# Turning a rounded numerical certificate into a proof: 3 electrons in 3 orbitals of HOCH₂···H···NH₂ with H1 1.32 Å from C and 1.24 Å from N

The reacting complex HOCH₂···H···NH₂, with H1 1.32 Å from C and 1.24 Å from N, in a straight line. We keep 3 electrons in 3 localized ROHF/cc-pVDZ orbitals of the doublet, and freeze the other 24. Filled in the mean field: 1 = σ(C–H1–N). Half filled: 2 = sp(C) − p(N). Empty: 3 = σ*(C–H1–N).

H = Σ h_pq E_pq + ½ Σ (pq|rs) (E_pq E_rs − δ_qr E_ps), where E_pq = a†_p↑ a_q↑ + a†_p↓ a_q↓. It is defined by these rounded integrals, in millihartree, with h_pq = h_qp and (pq|rs) = (qp|rs) = (rs|pq). Any others are zero.
h11 = −1626, h22 = −1137, h33 = −711, h12 = 11, h13 = 111, h23 = 56
(11|11) = 571, (11|22) = 460, (11|33) = 573, (22|22) = 450, (22|33) = 473, (33|33) = 612
(12|12) = 141, (13|13) = 121, (23|23) = 106
(11|12) = −19, (11|13) = −76, (11|23) = −41, (22|12) = 8, (22|13) = 17, (33|12) = 9, (33|13) = −81, (33|23) = −19
(12|13) = −25, (12|23) = 105, (13|23) = 2

Proved bounds are rounded outwards, and the gaps between them come from the printed numbers. Means, estimates and other approximate numbers below are rounded one at a time, so a list of them can miss its exact total in the last digit, and one that shows as zero may just be small.

Let E be the lowest energy of 3 electrons with total spin 1/2. A numerical solver can find a sum of squares that nearly equals H − L, but its output is inexact, so it proves nothing as it stands. The aim is to repair it while giving up as little of L as possible. We keep very few digits here, so that the cost of each step shows.

## A trial state

H is small enough to diagonalize numerically, so we use the ground state and its energy to choose a short trial state, allowing up to nine configurations and 30 determinants in all. For an upper bound, mix these configurations, where |2↑0⟩ means a†_1↑ a†_1↓ a†_2↑ acting on the vacuum, and so on:
φ1 = |2↑0⟩
φ2 = |↑↑↓⟩ − 2|↑↓↑⟩ + |↓↑↑⟩
φ3 = |0↑2⟩
φ4 = |02↑⟩
The determinant |2↑0⟩ has the energy −2·1626 − 1137 + 571 + 2·460 − 141 = −3039. By the Slater–Condon rules, the lower triangle of ⟨φi|H + 3039|φj⟩ is
φ1: 0
φ2: −315, 6441
φ3: 121, 315, 1932
φ4: 25, −78, −37, 1344
Take ψ = 100 φ1 + 5 φ2 − 7 φ3 − 2 φ4. Then ⟨ψ|H + 3039|ψ⟩ = −254857 and ⟨ψ|ψ⟩ = 10203, so E ≤ −3039 − 254857/10203 ≤ −3063.9.

## The solver's answer

Let e_pqrs = E_pq E_rs − δ_qr E_ps, n_p = E_pp and T_pq = E_pq + E_qp, with numbers in place of subscripts, as in e1123, let N count the electrons, and let S² be the square of their total spin. P_pp = a_p↓ a_p↑ and P_pq = a_q↓ a_p↑ + a_p↓ a_q↑ remove singlet pairs. R_pq = (√2 a_q↑ a_p↑, a_q↓ a_p↑ + a_q↑ a_p↓, √2 a_q↓ a_p↓) removes a triplet pair. Products of vectors are summed over their components. We give the solver a small penalty, refined over three runs, that favours using fewer operators. Here we let the solver use only the P and R and their adjoints. The solver says that H − L ≈ Σ G_XY X†Y + Z, with L = −3066.7, where
Z = (N − 3)(−500 + 141 n1 + 56 n2 + 189 n3 + 7 T12 − 88 T13 − 16 T23) + 244(S² − 0.75)
vanishes on the states in question. G should be positive semidefinite, which would make the first part a sum of squares. It has these blocks, shown by their lower triangles.

Block 1:
P11: 6
P22: 9, 381
P33: 58, 93, 593
P12: −1, −2, 2, 8
P13: 2, 104, 6, −3, 363
P23: −8, 16, −2, 50, 5, 341

Block 2:
P11†: 648
P22†: 132, 323
P33†: 63, 13, 6
P12†: −25, 3, 0, 377
P13†: 10, 1, 1, −22, 1
P23†: −17, 0, −1, 55, −3, 8

## What is wrong with it

First, the identity isn't exact. To find the error ε = H − L − Z − Σ G X†Y, put everything in normal order, using
P_pr†P_qs = e_pqrs + e_psrq, halved for each P with two equal indices
The adjoints of P and R give the same two-electron terms, along with one-electron terms and constants from their commutators. An operator and its adjoint have the same mean in a real state, so we count them together. For example, here are a few coefficients in H, less those in Z and in each block that has them:
e1111: 285.5 + 42 − 3 − 324 = 0.5
e1133: 573 − 208 − 363 − 1 = 1
e2233: 473 − 123 − 341 − 8 = 1
e2332: 106 + 244 − 341 − 8 = 1
e3333: 306 − 6 − 296.5 − 3 = 0.5
Altogether,
ε = 0.7 − E11 + 2 E13 + 2 E23 − E33 + 0.5 e1111 + e1133 + e1331 + e2233 + e2332 + 0.5 e3333

Second, an optimal G has eigenvalues at zero, and rounding pushes some of them below it. The blocks' lowest eigenvalues, rounded down and checked exactly, are 0.13 and −0.75.

## The crudest repair

The mean of each E is at most 2 in size, and that of each e at most 4. Adding up the sizes of the coefficients gives ε ≥ 0.7 − 2·6 − 4·5 = −31.3. A block whose lowest eigenvalue is −η is at least −η Σ X†X, and each X†X is at most its largest eigenvalue:
block 2: Σ X†X ≤ 1 + 1 + 1 + 2 + 2 + 2 = 9
So E ≥ −3066.7 − 31.3 − 9·0.75 = −3104.75.

## Using the number of pairs

That allows every term of ε to be as bad as the limits of 2 and 4 permit, all at once, although its mean in ψ is only about −0.3. A better way is to treat ε like a Hamiltonian. For a fixed number of particles it is a constant plus a sum over pairs, with its one-particle part shared among each particle's partners. So it is at least that constant, plus the number of singlet pairs times the lowest singlet eigenvalue of that two-particle matrix, and the same for triplets. Here the electrons form 1.5 singlet and 1.5 triplet pairs, and the 3 holes 1.5 and 1.5. With the eigenvalues rounded down,
by electrons, ε ≥ 0.7 − 1.5·1.07 − 1.5·1.41 = −3.02
by holes, ε ≥ 2.7 − 1.5·1.82 − 1.5·2 = −3.03

The same method applies to the sum of the terms −η Σ X†X, whose mean in ψ is about −1.5. By electrons, it is at least −6.75 + 1.5·0.75 + 1.5·2.25 = −2.25. By holes, it is at least −1.5·1.5 = −2.25. So E ≥ −3066.7 − 3.02 − 2.25 = −3071.97.

## Letting the pair blocks absorb the errors

An error only matters in the directions where G is nearly zero. Elsewhere G can absorb it for nothing. The blocks of P and R are themselves a two-particle matrix for electrons, and those of their adjoints are one for holes. So add ε, and the terms −η Σ X†X of all the other blocks, to one of these before taking its lowest eigenvalues.
With block 1, by electrons, the sum is at least −6.05 + 1.5·1.28 + 1.5·0.84 = −2.87.
With block 2, by holes, the sum is at least 2.7 − 1.5·1.3 − 1.5·2 = −2.25.
So E ≥ −3066.7 − 2.25 = −3068.95.

## What each repair costs

| repair | loss from L, in millihartree |
| --- | --- |
| adding up the sizes | 38.0 |
| counting pairs | 5.27 |
| absorbing the errors | 2.25 |

## Result

So, rounding outwards, −3069.0 ≤ E ≤ −3063.9 is proved for this Hamiltonian. The window is 5.1 millihartree wide. Diagonalizing in floating point gives E ≈ −3064.1, which isn't part of the proof.

# The same method for one N–H σ bond and one unpaired electron of HOCH₂···H···NH₂ with H1 1.80 Å from C and 1.05 Å from N

The reacting complex HOCH₂···H···NH₂, with H1 1.80 Å from C and 1.05 Å from N, in a straight line. We keep 3 electrons in 3 localized ROHF/cc-pVDZ orbitals of the doublet, and freeze the other 24. Filled in the mean field: 1 = σ(H1–N). Half filled: 2 = sp(C). Empty: 3 = σ*(H1–N).

H = Σ h_pq E_pq + ½ Σ (pq|rs) (E_pq E_rs − δ_qr E_ps), where E_pq = a†_p↑ a_q↑ + a†_p↓ a_q↓. It is defined by these rounded integrals, in millihartree, with h_pq = h_qp and (pq|rs) = (qp|rs) = (rs|pq). Any others are zero.
h11 = −1783, h22 = −987, h33 = −784, h12 = 22, h13 = −32, h23 = −113
(11|11) = 738, (11|22) = 305, (11|33) = 662, (22|22) = 554, (22|33) = 347, (33|33) = 655
(12|12) = 28, (13|13) = 160, (23|23) = 43
(11|12) = −69, (11|13) = −18, (11|23) = 77, (22|12) = 47, (22|13) = 39, (22|23) = −71, (33|12) = −41, (33|13) = 15, (33|23) = 61
(12|13) = 40, (12|23) = −23, (13|23) = −20

Let E be the lowest energy of 3 electrons with total spin 1/2.

## A trial state

H is small enough to diagonalize numerically, so we use the ground state and its energy to choose a short trial state, allowing up to nine configurations and 30 determinants in all. For an upper bound, mix these configurations, where |2↑0⟩ means a†_1↑ a†_1↓ a†_2↑ acting on the vacuum, and so on:
φ1 = |2↑0⟩
φ2 = |0↑2⟩
φ3 = |02↑⟩
φ4 = |↑↑↓⟩ − 2|↑↓↑⟩ + |↓↑↑⟩
The determinant |2↑0⟩ has the energy −2·1783 − 987 + 738 + 2·305 − 28 = −3233. By the Slater–Condon rules, the lower triangle of ⟨φi|H + 3233|φj⟩ is
φ1: 0
φ2: 160, 1984
φ3: −40, 123, 1680
φ4: 69, −69, −144, 5211
Take ψ = 100 φ1 − 8 φ2 + 3 φ3 − φ4. Then ⟨ψ|H + 3233|ψ⟩ = −152637 and ⟨ψ|ψ⟩ = 10079, so E ≤ −3233 − 152637/10079 ≤ −3248.1.

## The solver's answer

Here we let the solver use only the P and R and their adjoints. The solver says that H − L ≈ Σ G_XY X†Y + Z, with L = −3250.9, where
Z = (N − 3)(−385 − 33 n1 + 267 n2 − 21 n3 + 68 T12 + 62 T13 + 32 T23) + 83(S² − 0.75)
vanishes on the states in question. G should be positive semidefinite, which would make the first part a sum of squares. It has these blocks, shown by their lower triangles.

Block 1:
P11: 7
P22: 1, 129
P33: 75, 41, 813
P12: −1, 7, −7, 1
P13: −6, 46, −42, 6, 39
P23: 6, −105, 26, −10, −70, 132

Block 2:
R13: 246
R23: −45, 8

Block 3:
P11†: 921
P22†: 27, 15
P33†: 85, 2, 8
P12†: −136, −28, −13, 111
P13†: −74, −69, −5, 37, 461
P23†: 34, 2, 3, −13, 5, 2

Block 4:
R12†: 1
R13†: 3, 10

## What is wrong with it

First, the identity isn't exact. To find the error ε = H − L − Z − Σ G X†Y, put everything in normal order, using
P_pr†P_qs = e_pqrs + e_psrq, halved for each P with two equal indices
R_pr†R_qs = e_pqrs − e_psrq
For example, here are a few coefficients in H, less those in Z and in each block that has them:
e1133: 662 + 95.5 − 39 − 246 − 461 − 10 = 1.5
e1233: −82 − 136 + 140 + 90 − 10 = 2
e1331: 160 + 83 − 39 + 246 − 461 + 10 = −1
e2222: 277 − 204.75 − 64.5 − 7.5 = 0.25
e2233: 347 − 204.5 − 132 − 8 − 2 = 0.5
Altogether,
ε = 0.15 − 0.25 E11 − 2 E12 + 0.75 E22 + 4 E23 − 2.25 E33 + 0.25 e1111 − 0.5 e1122 − 2 e1123 + 1.5 e1133 + 2 e1233 − e1331 + 0.25 e2222 + 0.5 e2233 + 0.25 e3333

Second, an optimal G has eigenvalues at zero, and rounding pushes some of them below it. The blocks' lowest eigenvalues, rounded down and checked exactly, are −0.56, −0.23, −0.43 and 0.09.

## The crudest repair

Adding up the sizes of the coefficients gives ε ≥ 0.15 − 2·9.25 − 4·8.25 = −51.35. A block whose lowest eigenvalue is −η is at least −η Σ X†X, and each X†X is at most its largest eigenvalue:
block 1: Σ X†X ≤ 1 + 1 + 1 + 2 + 2 + 2 = 9
block 2: Σ X†X ≤ 6 + 6 = 12
block 3: Σ X†X ≤ 1 + 1 + 1 + 2 + 2 + 2 = 9
So E ≥ −3250.9 − 51.35 − 9·0.56 − 12·0.23 − 9·0.43 = −3313.92.

## Using the number of pairs

That allows every term of ε to be as bad as the limits of 2 and 4 permit, all at once, although its mean in ψ is only about −0.1. A better way is to treat ε like a Hamiltonian. Here the electrons form 1.5 singlet and 1.5 triplet pairs, and the 3 holes 1.5 and 1.5. With the eigenvalues rounded down,
by electrons, ε ≥ 0.15 − 1.5·2.8 − 1.5·0.41 = −4.665
by holes, ε ≥ 6.15 − 1.5·4.09 − 1.5·3.2 = −4.785

The same method applies to the sum of the terms −η Σ X†X, whose mean in ψ is about −2.0. By electrons, it is at least −3.87 − 1.5·0.69 + 1.5·0.83 = −3.66. By holes, it is at least −7.8 + 1.5·0.39 + 1.5·2.25 = −3.84. So E ≥ −3250.9 − 4.665 − 3.66 = −3259.225.

## Letting the pair blocks absorb the errors

The blocks of P and R are themselves a two-particle matrix for electrons, and those of their adjoints are one for holes. So add ε, and the terms −η Σ X†X of all the other blocks, to one of these before taking its lowest eigenvalues.
With blocks 1 and 2, by electrons, the sum is at least −3.72 − 1.5·0.48 + 1.5·0.81 = −3.225.
With blocks 3 and 4, by holes, the sum is at least −1.65 − 1.5·0.71 + 1.5·0.34 = −2.205.
So E ≥ −3250.9 − 2.205 = −3253.105.
We try the remaining repairs only by holes.

## Raising only the cheap diagonal entries

Adding η to every diagonal entry of a block costs η times the mean of Σ X†X. It may be cheaper to raise only the entries that its negative directions need, and among those to prefer an X†X with a small mean in ψ.
In block 1 the means are about 0.99, 0.00, 0.01, 0.99, 0.00 and 0.01. Adding 0.1 for P11 and 1.5 for P13 makes it positive.
In block 2 the means are about 0.00 and 0.02. Adding 0.3 for R23 makes it positive.
With these in place of the terms in η, the sum by holes is at least 1.25 − 1.5·0.73 − 1.5·0.8 = −1.045. So E ≥ −3250.9 − 1.045 = −3251.945.

## Writing out the squares instead

Another way to make a block positive is to write it as explicit squares. Complete the square on its largest diagonal entry, round the coefficients, and repeat until only rounding errors are left. Squares are positive however they are rounded, and what is left of the block joins ε.
block 1: 813|P33 + 0.09 P11 + 0.05 P22 − 0.01 P12 − 0.05 P13 + 0.03 P23|² + 131|P23 + 0.03 P11 − 0.81 P22 − 0.07 P12 − 0.52 P13|² + 41|P22 + 0.01 P11 − 0.17 P13|²
block 2: 246|R13 − 0.18 R23|²
With no terms in η, the sum by holes is then at least 8.4493 − 1.5·3.94 − 1.5·3.47 = −2.6657. So E ≥ −3250.9 − 2.6657 = −3253.5657.

## What each repair costs

| repair | loss from L, in millihartree |
| --- | --- |
| adding up the sizes | 63.0 |
| counting pairs | 8.32 |
| absorbing the errors | 2.21 |
| raising only the cheap entries | 1.04 |
| writing out the squares | 2.67 |

## Result

So, rounding outwards, −3252.0 ≤ E ≤ −3248.1 is proved for this Hamiltonian. The window is 3.9 millihartree wide. Diagonalizing in floating point gives E ≈ −3248.6, which isn't part of the proof.

# The same method for one N–H σ bond and one unpaired electron of HOCH₂···H···NH₂ with H1 2.39 Å from C and 1.02 Å from N

The reacting complex HOCH₂···H···NH₂, with H1 2.39 Å from C and 1.02 Å from N, in a straight line. We keep 3 electrons in 3 localized ROHF/cc-pVDZ orbitals of the doublet, and freeze the other 24. Filled in the mean field: 1 = σ(H1–N). Half filled: 2 = sp(C). Empty: 3 = σ*(H1–N).

H = Σ h_pq E_pq + ½ Σ (pq|rs) (E_pq E_rs − δ_qr E_ps), where E_pq = a†_p↑ a_q↑ + a†_p↓ a_q↓. It is defined by these rounded integrals, in millihartree, with h_pq = h_qp and (pq|rs) = (qp|rs) = (rs|pq). Any others are zero.
h11 = −1748, h22 = −850, h33 = −776, h12 = 17, h13 = 3, h23 = −68
(11|11) = 760, (11|22) = 223, (11|33) = 673, (22|22) = 563, (22|33) = 250, (33|33) = 658
(12|12) = 6, (13|13) = 166, (23|23) = 15
(11|12) = −37, (11|13) = −41, (11|23) = 43, (22|12) = 20, (22|13) = 36, (22|23) = −50, (33|12) = −25, (33|13) = −8, (33|23) = 40
(12|13) = 18, (12|23) = −4, (13|23) = −9

Let E be the lowest energy of 3 electrons with total spin 1/2.

## A trial state

H is small enough to diagonalize numerically, so we use the ground state and its energy to choose a short trial state, allowing up to nine configurations and 30 determinants in all. For an upper bound, mix these configurations, where |2↑0⟩ means a†_1↑ a†_1↓ a†_2↑ acting on the vacuum, and so on:
φ1 = |2↑0⟩
φ2 = |0↑2⟩
φ3 = |02↑⟩
The determinant |2↑0⟩ has the energy −2·1748 − 850 + 760 + 2·223 − 6 = −3146. By the Slater–Condon rules, the lower triangle of ⟨φi|H + 3146|φj⟩ is
φ1: 0
φ2: 166, 1887
φ3: −18, 78, 1718
Take ψ = 100 φ1 − 9 φ2 + φ3. Then ⟨ψ|H + 3146|ψ⟩ = −149239 and ⟨ψ|ψ⟩ = 10082, so E ≤ −3146 − 149239/10082 ≤ −3160.8.

## The solver's answer

Here we let the solver use only the P and R and their adjoints. The solver says that H − L ≈ Σ G_XY X†Y + Z, with L = −3161.6, where
Z = (N − 3)(−229 − 98 n1 + 294 n2 − 74 n3 + 12 T12 + 40 T13 − 38 T23) + 22(S² − 0.75)
vanishes on the states in question. G should be positive semidefinite, which would make the first part a sum of squares. It has these blocks, shown by their lower triangles.

Block 1:
P11: 7
P22: 1, 6
P33: 77, 15, 830
P12: 0, 1, −5, 0
P13: −6, −15, −42, 1, 448
P23: 8, −11, 78, −2, −20, 39

Block 2:
R13: 124
R23: −15, 2

Block 3:
P11†: 981
P22†: 5, 2
P33†: 89, 0, 8
P12†: −48, 7, −4, 33
P13†: −75, 11, −6, 49, 74
P23†: 10, 0, 1, −2, −3, 0

Block 4:
R12†: 5
R13†: 32, 209
R23†: 0, 1, 0

## What is wrong with it

First, the identity isn't exact.
For example, here are a few coefficients in H, less those in Z and in each block that has them:
e1123: 86 + 76 − 2 − 98 − 64 = −2
e1133: 673 + 183 − 448 − 124 − 74 − 209 = 1
e1331: 166 + 22 − 448 + 124 − 74 + 209 = −1
e2333: 80 + 76 − 156 − 2 = −2
e3333: 329 + 90.5 − 415 − 4 = 0.5
Altogether,
ε = 2.1 − 1.5 E11 + 0.5 E22 + 4 E23 − 2.5 E33 + 0.5 e1111 − 2 e1112 − 2 e1123 + e1133 − e1331 − 2 e2223 − 2 e2333 + 0.5 e3333

Second, an optimal G has eigenvalues at zero, and rounding pushes some of them below it. The blocks' lowest eigenvalues, rounded down and checked exactly, are −0.89, 0.18, −0.78 and −0.12.

## The crudest repair

Adding up the sizes of the coefficients gives ε ≥ 2.1 − 2·8.5 − 4·11 = −58.9. A block whose lowest eigenvalue is −η is at least −η Σ X†X, and each X†X is at most its largest eigenvalue:
block 1: Σ X†X ≤ 1 + 1 + 1 + 2 + 2 + 2 = 9
block 3: Σ X†X ≤ 1 + 1 + 1 + 2 + 2 + 2 = 9
block 4: Σ X†X ≤ 6 + 6 + 6 = 18
So E ≥ −3161.6 − 58.9 − 9·0.89 − 9·0.78 − 18·0.12 = −3237.69.

## Using the number of pairs

That allows every term of ε to be as bad as the limits of 2 and 4 permit, all at once, although its mean in ψ is only about 0.6. A better way is to treat ε like a Hamiltonian. Here the electrons form 1.5 singlet and 1.5 triplet pairs, and the 3 holes 1.5 and 1.5. With the eigenvalues rounded down,
by electrons, ε ≥ 2.1 − 1.5·2 − 1.5·1 = −2.4
by holes, ε ≥ 3.1 − 1.5·2.36 − 1.5·1.5 = −2.69

The same method applies to the sum of the terms −η Σ X†X, whose mean in ψ is about −3.7. By electrons, it is at least −9.18 − 1.5·0.28 + 1.5·2.82 = −5.37. By holes, it is at least −8.01 − 1.5·0.67 + 1.5·2.43 = −5.37. So E ≥ −3161.6 − 2.4 − 5.37 = −3169.37.

## Letting the pair blocks absorb the errors

The blocks of P and R are themselves a two-particle matrix for electrons, and those of their adjoints are one for holes. So add ε, and the terms −η Σ X†X of all the other blocks, to one of these before taking its lowest eigenvalues.
With blocks 1 and 2, by electrons, the sum is at least −7.08 + 1.5·0.26 + 1.5·2.2 = −3.39.
With blocks 3 and 4, by holes, the sum is at least −4.91 − 1.5·0.71 + 1.5·1.12 = −4.295.
So E ≥ −3161.6 − 3.39 = −3164.99.
We try the remaining repairs only by electrons.

## Raising only the cheap diagonal entries

In block 3 the means are about 0.01, 0.00, 0.99, 0.01, 0.00 and 0.99. Adding 2.8 for P22†, 0.5 for P33†, 0.2 for P12† and 0.5 for P23† makes it positive.
In block 4 the means are about 0.02, 0.00 and 2.98. Adding 0.6 for R12† and 0.1 for R23† makes it positive.
With these in place of the terms in η, the sum by electrons is at least −6.8 + 1.5·1.01 + 1.5·2.1 = −2.135. So E ≥ −3161.6 − 2.135 = −3163.735.

## Writing out the squares instead

block 3: 981|P11† + 0.01 P22† + 0.09 P33† − 0.05 P12† − 0.08 P13† + 0.01 P23†|² + 67.7|P13† + 0.17 P22† + 0.02 P33† + 0.67 P12† − 0.03 P23†|²
block 4: 209|R13† + 0.15 R12†|²
With no terms in η, the sum by electrons is then at least 3.89627 − 1.5·7.48 − 1.5·2.45 = −10.99873. So E ≥ −3161.6 − 10.99873 = −3172.59873.

## What each repair costs

| repair | loss from L, in millihartree |
| --- | --- |
| adding up the sizes | 76.1 |
| counting pairs | 7.77 |
| absorbing the errors | 3.39 |
| raising only the cheap entries | 2.13 |
| writing out the squares | 11.0 |

## Result

So, rounding outwards, −3163.8 ≤ E ≤ −3160.8 is proved for this Hamiltonian. The window is 3.0 millihartree wide. Diagonalizing in floating point gives E ≈ −3161.0, which isn't part of the proof.